A renormalized lower bound for a spin-½ chain with XXZ, ZXX and XX terms

Each site n ∈ ℤ has a spin ½, with Pauli matrices Xₙ, Yₙ, Zₙ, and

H = Σₙ [XₙXₙ₊₁Zₙ₊₂ + ZₙXₙ₊₁Xₙ₊₂ + 0.5 XₙXₙ₊₁].

Bound the ground-state energy per site, e, by consistent marginals that a matrix-product tensor compresses.

Bounds are rounded outwards (lower ones down, upper ones up). Gaps come from the printed numbers.

Turning every second spin by π about z makes the summand −XₙXₙ₊₁Zₙ₊₂ − ZₙXₙ₊₁Xₙ₊₂ − 0.5 XₙXₙ₊₁, and all below is in that frame. Take the matrix-product state with A(↑) = [[9, 2], [−2, 2]] and A(↓) = [[−5, 3], [−3, −4]]. On the entries 11, 12, 22 of a symmetric M, its transfer map M → ΣAMAᵀ is [[106, 6, 13], [−3, 25, −8], [13, 16, 20]], with leading eigenvalue 107.51. Contracting with the left and right fixed points [[0.878, 0.044], [0.044, 0.122]] and [[0.878, −0.044], [−0.044, 0.122]] (shown rounded) gives ⟨XₙXₙ₊₁Zₙ₊₂⟩ = 0.43905, ⟨ZₙXₙ₊₁Xₙ₊₂⟩ = 0.43905 and ⟨XₙXₙ₊₁⟩ = 0.66361, so e ≤ −1.2099. Bond dimension χ = 48 gives e ≤ −1.2487. The best product state found has −1.1250, which puts the correlation energy at about 0.1237. Gaps to −1.2487, in brackets below, are fractions of that.

Minimizing the energy over density matrices of a window whose left and right marginals agree gives e ≥ −2.036 on 3 sites (636%), −1.50001 on 4 (203%), −1.289 on 5 (33%), −1.284 on 6 (29%), −1.265 on 7 (13%) and −1.2510 on 8 (1.9%), the last in 13 s.

Beyond six sites, keep only ω = (1⊗W⊗1)ρ(1⊗W⊗1)ᵀ, of side 4χ², where W sends the inner spins to the product of their matrices: ↑↑ → [[77, 22], [−22, 0]], ↑↓ → [[−51, 19], [4, −14]], ↓↑ → [[−51, −4], [−19, −14]], ↓↓ → [[16, −27], [27, 7]], and so on. If R and L multiply in one more spin's matrix on the right and on the left, the next length's ω′ ⪰ 0 has tr_right ω′ = (1⊗R)ω(1⊗R)ᵀ and tr_left ω′ = (L⊗1)ω(L⊗1)ᵀ. The state is also averaged over the rotation by π about z, which the six-site ρ must respect. The true state meets all these conditions whatever the tensor, so each entry below is a lower bound on e. A column ends when it stalls, closes the gap or grows costly.

sites | side of ρ | the tensor above | a χ = 3 tensor with energy −1.2471 | a χ = 4 tensor with energy −1.2477
8 | 256 | −1.271 (18%), 0.1 s | −1.2552 (5.3%), 0.3 s | −1.2528 (3.3%), 3 s
12 | 4096 | −1.271 (18%), 0.2 s | −1.2541 (4.4%), 1 s | −1.2514 (2.2%), 13 s
16 | 65536 | not run | −1.2541 (4.4%), 2 s | −1.2513 (2.1%), 25 s
24 | 2²⁴ | not run | not run | −1.2513 (2.1%), 60 s

With χ = 2, 3 or 4, compression by these tensors does no better than eight full sites. A random χ = 2 tensor gives −1.283 (28%) on 12 sites. Altogether −1.2510 ≤ e ≤ −1.2487. The lower bound comes from the uncompressed window of eight sites, and the upper from the state with χ = 48, by separate certificates that are not printed.

uncertified mean, in the turned frame | optimum on 24 sites, χ = 4 | a trial state of large χ
XₙXₙ₊₁Zₙ₊₂ | 0.4745 | 0.4690
ZₙXₙ₊₁Xₙ₊₂ | 0.4745 | 0.4690
XₙXₙ₊₁ | 0.6045 | 0.6216